Cutting planes from counting electrons and coupling spins: one empty orbital and three lone pairs of the cyanomethyl anion with its N–C2 bond stretched to 3.05 Å

The cyanomethyl anion (C₂H₂N⁻, SMILES N#C[CH2-], with its heavy atoms numbered from the left), with its N–C2 bond stretched from 1.18 to 3.05 Å. Its heavy atoms lie in the xy plane. We keep 6 electrons in 6 localized RHF/6-31G orbitals, and freeze the other 16. Filled in the mean field: 1 = sp(C2), 2 = p(N), 3 = pz(N). Empty: 4 = pz(C2), 5 = outer p(N), 6 = outer pz(N). Outer orbitals lie beyond the valence shells.

H = Σ h_pq E_pq + ½ Σ (pq|rs)(E_pq E_rs − δ_qr E_ps), where E_pq = a_p†a_q + b_p†b_q, and a and b annihilate up and down electrons. Our bounds are for this finite model, defined by these rounded integrals, with h_pq = h_qp, (pq|rs) = (qp|rs) = (rs|pq) and all others zero. All energies are in millihartree.
h11 = −1804, h22 = −2068, h33 = −2047, h44 = −1425, h55 = −1073, h66 = −1078, h12 = −1, h25 = 448, h34 = 107, h36 = 447, h46 = −62
(11|11) = 655, (11|22) = 195, (11|33) = 201, (11|44) = 552, (11|55) = 193, (11|66) = 195, (22|22) = 620, (22|33) = 548, (22|44) = 179, (22|55) = 570, (22|66) = 521, (33|33) = 596, (33|44) = 188, (33|55) = 511, (33|66) = 558, (44|44) = 588, (44|55) = 177, (44|66) = 181, (55|55) = 555, (55|66) = 504, (66|66) = 554
(13|13) = 2, (14|14) = 90, (16|16) = 1, (23|23) = 30, (24|24) = 1, (25|25) = 137, (26|26) = 15, (34|34) = 20, (35|35) = 15, (36|36) = 133, (45|45) = 1, (46|46) = 8, (56|56) = 25
(11|25) = −4, (11|34) = 49, (11|36) = −6, (11|46) = −22, (22|25) = −163, (22|34) = −64, (22|36) = −144, (22|46) = 35, (33|25) = −142, (33|34) = −70, (33|36) = −155, (33|46) = 38, (44|25) = −7, (44|34) = 55, (44|36) = −10, (44|46) = −27, (55|25) = −158, (55|34) = −58, (55|36) = −141, (55|46) = 34, (66|25) = −144, (66|34) = −65, (66|36) = −155, (66|46) = 38
(13|14) = 14, (14|16) = −4, (23|24) = −5, (23|26) = −8, (23|35) = −8, (23|45) = 2, (23|56) = 24, (24|26) = 2, (24|35) = 2, (24|56) = −4, (25|34) = 25, (25|36) = 105, (25|46) = −21, (26|35) = 15, (26|45) = −3, (26|56) = −7, (34|36) = 28, (34|46) = −10, (35|45) = −2, (35|56) = −7, (36|46) = −25, (45|56) = 2

How far can a lower bound on the energy E of the lowest singlet be raised by linear inequalities that can be derived by hand, with no new matrix conditions? The variational 2-RDM (two-electron reduced density matrix) lower bound, or bootstrap, is a semidefinite program. Its unknowns are the one- and two-body moments (expectation values), and it minimizes ⟨H⟩ under conditions that the true state meets. The moments that it finds, the minimizer, need not be those of any state. They can be taken real, and averaged over spin rotations and the changes of orbitals' signs that leave H unchanged. We start with the sum rules ⟨N⟩ = 6, ⟨E_pq N⟩ = 6⟨E_pq⟩ and ⟨S²⟩ = 0, and with ⟨O†O⟩ ≥ 0 for every O that removes two electrons (the P condition), adds two (Q) or moves one (G). At each step we try several further conditions, and keep the cheapest that gains at least two thirds as much as the best.

For orbital 1, say, α1 = a1†a1, β1 = b1†b1, α1′ = 1 − α1, n1 = E11, m1 = 2 − n1, S1 is its spin, and z1, s1 and d1 project on zero, single and double occupation. A configuration lists the number of electrons in each orbital. The upper bound comes from a trial state, here the lowest singlet eigenvector, at −6308.028. Its main configurations, with their weights rounded down, are 222000 95.0%, 022200 2.4%, 211011 0.65%, 221100 0.56%, 202020 0.41%, 220002 0.38%. Numbers are computed in floating point unless they are called proved. Proved bounds are rounded outwards. Unproved energies and gains can be off by 1 in their last digit, as we round them so that they add up. Working uses the printed numbers, an expectation value given without working uses the unrounded moments, and a 0 may be a small number rounded.

Step 1. P, Q and G give −6312.387, which leaves a gap of 4.359. We show a few of the moments, rounded, in units of 10⁻⁴. We mostly pick ones that differ a lot from the trial state's, or that a test below depends on.
moment | meaning | trial state | minimizer
n4 | electrons in pz(C2) | 607 | 1522
m1n4 | holes in sp(C2) times electrons in pz(C2) | 991 | 1495
n4n5 | electrons in pz(C2) times electrons in outer p(N) | 26 | 321
S2·S4 | spin correlation of p(N) and pz(C2) | 2 | −151
S3·S4 | spin correlation of pz(N) and pz(C2) | −54 | −414
S3·S5 | spin correlation of pz(N) and outer p(N) | 13 | 51
E43 | an electron from pz(N) to pz(C2) | 1003 | 1528
Against the trial state, the minimizer changes the terms of H that move no electrons by +9.14. Among the others, it saves most on moving an electron from pz(N) to pz(C2) (−8.21), then a pair from p(N) to outer p(N) (−3.05), then a pair from pz(N) to outer pz(N) (−2.87).
With K = n4 + n5 + n6 electrons excited, ⟨K(K − 1)⟩/⟨K⟩ would be 1 for double excitations alone. It is 0.99 in the trial state and 1.16 in the minimizer, whose excitations come in larger bunches.

To find the numbered tests, we scan thousands of simple inequalities at the minimizer, and pick a few that it breaks, favouring short ones with a large estimated gain. For contrast, we sometimes add one that it meets.

(1) X = α2′ + β4 − α5 takes integer values, so X(X − 1) ≥ 0.
⟨½X(X − 1)⟩ = ⟨α5 + α2′β4 − α2′α5 − β4α5⟩ = 116 + 14 − 116 − 98 = −84, which is impossible. The trial state gives 1.9.

(2) X = n4 − m1, the electrons in sp(C2) and pz(C2) less 2, takes integer values, so X² ≥ X.
⟨X⟩ = ⟨n4 − m1⟩ = 1522 − 751 = 771
⟨X²⟩ = ⟨m1 + n4 + 2 z1 + 2 d4 − 2 m1n4⟩ = 751 + 1522 + 2(261) + 2(285) − 2(1495) = 375
⟨½X(X − 1)⟩ = ½(375) − ½(771) = −198, which is impossible. The trial state gives 11.5.

(3) The spin of pz(N) can couple to outer p(N) only while that holds one electron, and S3·S5 is −¾ in a singlet and ¼ in a triplet. So S3·S5 ≤ ¼ s5.
⟨¼ s5 − S3·S5⟩ = ¼(109) − 51 = −23.75, which is impossible. The trial state gives 8.2. Mixing in 23.75/31.95 ≈ 74% of the trial state would repair it, so alone it can close at most that much of the gap.

A condition's cost is its number of Lagrange multipliers: one for an equation or inequality, and r(r + 1)/2 for each spin block with r rows, which makes 2034 for P, Q and G. Its gain is the rise in the bound when we add it and solve again.
condition | cost | gain
(1) alone | 1 | 0.652
(2) alone | 1 | 1.338
(3) alone | 1 | 0.327
(1), (2) and (3) | 3 | 1.564
(2) for every choice of orbitals | 15 | 1.338
(3) for every choice of orbitals | 30 | 0.495
(1) for every choice of orbitals | 60 | 1.123
We keep (2) alone, and the gap falls to 3.021.

Step 2.
moment | meaning | trial state | minimizer
m3n4 | holes in pz(N) times electrons in pz(C2) | 158 | 626
S2·S6 | spin correlation of p(N) and outer pz(N) | 11 | 29
S3·S4 | spin correlation of pz(N) and pz(C2) | −54 | −200
S3·S5 | spin correlation of pz(N) and outer p(N) | 13 | 27
E43 | an electron from pz(N) to pz(C2) | 1003 | 1619
⟨K(K − 1)⟩/⟨K⟩ is 1.21, against 0.99 in the trial state.

(4) X = α4 + α6 − α3′ takes integer values, so X(X − 1) ≥ 0.
⟨½X(X − 1)⟩ = ⟨α3′ − α3′α4 − α3′α6 + α4α6⟩ = 264 − 223 − 97 + 14 = −42, which is impossible. The trial state gives 1.9.

(5) W = S2·S5 − S3·S5 vanishes unless outer p(N) has an unpaired electron. If only orbital 2 has one too, W ≥ −¾, and if only 3 has, W ≥ −¼. If both have, W is 0 in the quartet and ±½√3 in the doublets. So, rounding down, W ≥ −⅞ s5.
⟨⅞ s5 + S2·S5 − S3·S5⟩ = ⅞(86) + (−59) − 27 = −10.75, which is impossible. The trial state gives 1.4.

(6) The spin of p(N) can couple to outer pz(N) only while that holds one electron. So S2·S6 ≤ ¼ s6.
⟨¼ s6 − S2·S6⟩ = ¼(88) − 29 = −7, which is impossible. The trial state gives 10.2. So alone it can close at most 7/17.2 ≈ 41% of the gap.

A triangle inequality says that the probabilities of an occupation pattern on three spin orbitals and of its opposite have a nonnegative sum.
condition | cost | gain
(4) alone | 1 | 0.215
(5) alone | 1 | 0.076
(6) alone | 1 | 0.038
(1) alone | 1 | 0.188
(4) for every choice of orbitals | 20 | 0.240
(6) for every choice of orbitals | 30 | 0.080
(1) for every choice of orbitals | 60 | 0.195
(5) for every choice of orbitals | 120 | 0.117
all triangle inequalities | 440 | 0.310
We keep (4) alone, and the gap falls to 2.806.

Step 3.
moment | meaning | trial state | minimizer
d5 | outer p(N) doubly occupied | 45 | 53
n4 | electrons in pz(C2) | 607 | 942
m2n5 | holes in p(N) times electrons in outer p(N) | 261 | 306
S3·S4 | spin correlation of pz(N) and pz(C2) | −54 | −179
E43 | an electron from pz(N) to pz(C2) | 1003 | 1588
⟨K(K − 1)⟩/⟨K⟩ is 1.29, against 0.99 in the trial state.

(7) X = m2 − n5, or 2 less the electrons in p(N) and outer p(N), takes integer values, so X² ≥ X.
⟨X⟩ = ⟨m2 − n5⟩ = 256 − 192 = 64
⟨X²⟩ = ⟨m2 + n5 + 2 z2 + 2 d5 − 2 m2n5⟩ = 256 + 192 + 2(53) + 2(53) − 2(306) = 48
⟨½X(X − 1)⟩ = ½(48) − ½(64) = −8, which is impossible. The trial state gives 2.8. So alone it can close at most 8/10.8 ≈ 74% of the gap.

(8) X = α2′ + β2′ + β3′ − α5 − β5 − β6 takes integer values, so X(X − 1) ≥ 0.
⟨½X(X − 1)⟩ = ⟨α5 + β5 + β6 + α2′β2′ + α2′β3′ + β2′β3′ − α2′α5 − β2′α5 − α2′β5 − β2′β5 − α2′β6 − β2′β6 − β3′α5 − β3′β5 − β3′β6 + α5β5 + α5β6 + β5β6⟩ = 96 + 96 + 97 + 53 + 37 + 18 − 96 − 57 − 57 − 96 − 39 − 21 − 42 − 23 − 96 + 53 + 36 + 27 = −14, which is impossible. The trial state gives 2.1.

condition | cost | gain
(7) alone | 1 | 0.073
(8) alone | 1 | 0.195
(7) and (8) | 2 | 0.202
(7) for every choice of orbitals | 15 | 0.073
(1) for every choice of orbitals | 60 | 0.023
all triangle inequalities | 440 | 0.095
The last addition has cut the gain of (1) for every choice of orbitals from 0.195 to 0.023. We keep (8) alone, and the gap falls to 2.611.

Step 4.
moment | meaning | trial state | minimizer
n4 | electrons in pz(C2) | 607 | 924
m2n5 | holes in p(N) times electrons in outer p(N) | 261 | 299
n5n6 | electrons in outer p(N) times electrons in outer pz(N) | 72 | 136
S3·S4 | spin correlation of pz(N) and pz(C2) | −54 | −176
E43 | an electron from pz(N) to pz(C2) | 1003 | 1543
Against the trial state, the minimizer changes the terms of H that move no electrons by +7.97. Among the others, it saves most on moving an electron from pz(N) to pz(C2) (−5.22).
⟨K(K − 1)⟩/⟨K⟩ is 1.30, against 0.99 in the trial state.

(9) X = α2′ + α6 − α5 takes integer values, so X(X − 1) ≥ 0.
⟨½X(X − 1)⟩ = ⟨α5 − α2′α5 + α2′α6 − α5α6⟩ = 95 − 95 + 20 − 29 = −9, which is impossible. The trial state gives 3.8. So alone it can close at most 9/12.8 ≈ 70% of the gap.

(10) An orbital that is empty or doubly occupied acts as a spin ½ (Anderson's pseudospin), which adding a pair flips. W = ¼[(n1 − 1)(n3 − 1) + (E13² + E31²)] is a product of the pseudospins of sp(C2) and pz(N). It is ¼ or −¾ if neither is singly occupied, and otherwise 0. So W ≤ ¼(1 − s3).
⟨¼(1 − s3) − W⟩ = ⟨¼ m1 + ½ z3 − ¼ m1m3 − ½ E31²⟩ = ¼(552) + ½(97) − ¼(219) − ½(171) ≈ 46, so it holds. The trial state gives 108.

condition | cost | gain
(9) alone | 1 | 0.040
(7) alone | 1 | 0.007
(10) for every choice of orbitals | 30 | 0.000
(9) for every choice of orbitals | 60 | 0.040
all triangle inequalities | 440 | 0.081
We keep all triangle inequalities, and the gap falls to 2.530.

One more scan finds no promising inequality that differs much from the earlier tests, so we stop.

Erdahl's T1 condition is ⟨O†O + OO†⟩ ≥ 0 for any sum O of products of three annihilators. The three-body terms cancel. T2 is like T1, but for products of a creator followed by two annihilators. T2′ extends T2 by letting each of its two squares add its own single annihilators, on any of the same orbitals, to O.
These four additions cost 443, and close 42% of the gap. Leaving out each addition in turn would lose 0.186, 0.000, 0.181 and 0.081. So (4) could now be dropped. For comparison, P, Q and G would leave 0.455 with all of T1 at a cost of 2695, or 0.129 with all of T2′ at a cost of 30201. On top of all of T2′, our inequalities would still gain 0.003, so it doesn't imply them all.

For the conditions that we kept, the Lagrange multipliers write H as a constant plus terms with nonnegative expectation values (a sum-of-squares certificate, too long to print). Rounding them and the trial state, checking in exact arithmetic and rounding the result outwards proves −6310.559 ≤ E ≤ −6308.028.
Evaluating the certificate in the trial state shows where the remaining gap is, rounded so as to add up: 0.646 in P, 0.363 in Q, 1.153 in G, 0.124 in (2), 0.030 in (4), 0.054 in (8) and 0.160 in all triangle inequalities.